Replacing the long-range repulsion in a C₁₂H₁₂ non-Kekulé diradical with one square by a short-range lower bound

The molecule is C₁₂H₁₂, with the SMILES [CH2]C(C=C)=CC=CC1=CC([CH2])=C1. Its 12 carbons, numbered in that order, have one π orbital each, and the 12 bonds are 1–2–3–4, 5–6–…–11, 2–5, 8–12 and 10–12. The Hamiltonian is H = −t Σ hᵢⱼ + U Σ nᵢ↑nᵢ↓ + Σ Vᵢⱼ(nᵢ − 1)(nⱼ − 1), where hᵢⱼ = Σσ (c†ᵢσ cⱼσ + h.c.) hops along a bond. Here t = 2.4 eV and U = 8 eV. The geometry is idealized as flat, with bonds of 1.4 Å, regular rings, radial bonds from the rings and 120° angles in the chains; 5–2–3–4, 3–2–5–6, 2–5–6–7, 5–6–7–8 and 6–7–8–12 are trans. The last sum has each pair of atoms once. At r Å apart, Vᵢⱼ is the screened form U/(2√(1 + 0.6117r²)) rounded to 0.01 eV, which at the shortest distances gives 2.70 eV at 1.40 Å, 2.17 eV at 1.98 Å and 1.87 eV at 2.42 Å.

E₀ is the lowest energy of this finite Pariser–Parr–Pople model with 12 π electrons. How much of the repulsion can a short-range model keep, while staying below it as an operator?

Bounds are rounded outwards (lower ones down, upper ones up), and the uniform repulsion W is rounded down. Errors come from the printed numbers.

Up to one-body terms the repulsion is ½Σᵢⱼ Vᵢⱼnᵢnⱼ, with Vᵢᵢ = U. Some of its rows are:
atom 1: 8.00, 2.70, 1.87, 1.66, 1.87, 1.66, 1.16, 0.98, 0.95, 0.76, 0.65, 0.78
atom 2: 2.70, 8.00, 2.70, 1.87, 2.70, 1.87, 1.31, 1.02, 0.92, 0.76, 0.63, 0.81
atom 3: 1.87, 2.70, 8.00, 2.70, 1.87, 1.31, 1.02, 0.82, 0.75, 0.63, 0.54, 0.68
atom 4: 1.66, 1.87, 2.70, 8.00, 1.31, 1.02, 0.82, 0.69, 0.65, 0.56, 0.49, 0.59
atom 5: 1.87, 2.70, 1.87, 1.31, 8.00, 2.70, 1.87, 1.31, 1.09, 0.89, 0.72, 0.99
atom 6: 1.66, 1.87, 1.31, 1.02, 2.70, 8.00, 2.70, 1.87, 1.53, 1.15, 0.89, 1.28

Put xᵢ = nᵢ − 1, so that Σxᵢ = 0; all eigenvalues below are on such neutral vectors. If V − W is positive semidefinite on them, dropping ½x·(V − W)x can only lower the energy. This is Onsager's argument, and it leaves the repulsion W and a one-body potential. The simpler model's ground state, tried in the full H, also gives an upper bound. A uniform on-site W can be as large as V's least eigenvalue, 4.652 eV, whose charge pattern is (0.01, −0.01, 0.03, 0.01, −0.03, 0.18, −0.31, 0.57, −0.41, 0.47, −0.12, −0.38). With W = 4.65 eV, the dropped term's mean in H's numerical ground state is spread over V's eigenvectors as follows.

eigenvalue v | ⟨x²⟩ along it | ½(v − 4.65)⟨x²⟩
4.652 | 0.4903 | 0.0005
4.713 | 0.5443 | 0.017
4.895 | 0.4822 | 0.059
5.066 | 0.4560 | 0.095
5.425 | 0.4005 | 0.155
5.833 | 0.2630 | 0.156
5.917 | 0.3318 | 0.210
6.430 | 0.1815 | 0.162
7.056 | 0.1485 | 0.179
8.793 | 0.0968 | 0.201
13.127 | 0.0326 | 0.138

A small semidefinite program then chooses, for each of three ranges, a W that is positive semidefinite on neutral vectors and makes that mean nearly least, and V − W ⪰ 0 is checked exactly after rounding. The longest-ranged W is not shown. The table has each entry where some W isn't 0.

atom or pair | V | W on-site | W up to one bond
1 | 8.00 | 5.51 | 5.93
2 | 8.00 | 3.86 | 5.37
3 | 8.00 | 4.88 | 5.77
4 | 8.00 | 5.36 | 6.27
5 | 8.00 | 5.35 | 5.29
6 | 8.00 | 4.30 | 5.36
7 | 8.00 | 5.25 | 5.34
8 | 8.00 | 4.04 | 5.32
9 | 8.00 | 5.27 | 5.74
10 | 8.00 | 4.07 | 5.15
11 | 8.00 | 6.10 | 6.16
12 | 8.00 | 5.40 | 5.60
1–2 | 2.70 | 0 | 0.44
2–3 | 2.70 | 0 | 0.47
2–5 | 2.70 | 0 | 0.38
3–4 | 2.70 | 0 | 0.87
5–6 | 2.70 | 0 | 0.37
6–7 | 2.70 | 0 | 0.36
7–8 | 2.70 | 0 | 0.41
8–9 | 2.70 | 0 | 0.44
8–12 | 2.70 | 0 | 0.44
9–10 | 2.70 | 0 | 0.35
10–11 | 2.70 | 0 | 0.55
10–12 | 2.70 | 0 | 0.28

Each interacting model's energy is certified by Barta's inequality in Lieb's cone of spin-reflection-positive states, in about 5.3 s. The best determinant found, with Sᶻ = 1, gives −19.580 eV, which is 1.862 eV above the last row's upper bound. Errors are measured from that bound, as shares of this correlation energy.

W | largest eigenvalue of V − W | dropped term's mean in H's state | Σ⟨nᵢ↑nᵢ↓⟩ in the simpler model | E₀ ≥ | E₀ ≤ | lower bound's error
none (Hartree) | 13.13 | 9.340 | degenerate | −33.816 | – | 665%
uniform on-site | 8.48 | 1.373 | 1.89 | −22.932 | −21.307 | 80%
on-site | 8.30 | 1.032 | 1.83 | −22.557 | −21.348 | 60%
up to one bond | 6.59 | 0.517 | 1.78 | −21.988 | −21.410 | 29%
up to two bonds | 5.02 | 0.218 | 1.74 | −21.669 | −21.434 | 12%
all of V | 0.00 | 0.000 | 1.71 | −21.443 | −21.442 | –

Cutting V off in the fluctuations x, while keeping the one-body potential, isn't safe. Taking U alone or U and the bonds' Vᵢⱼ as W leaves least eigenvalues of −3.35 and −3.64 eV in V − W, and gives energies of about −17.604 and −21.181 eV, both above E₀.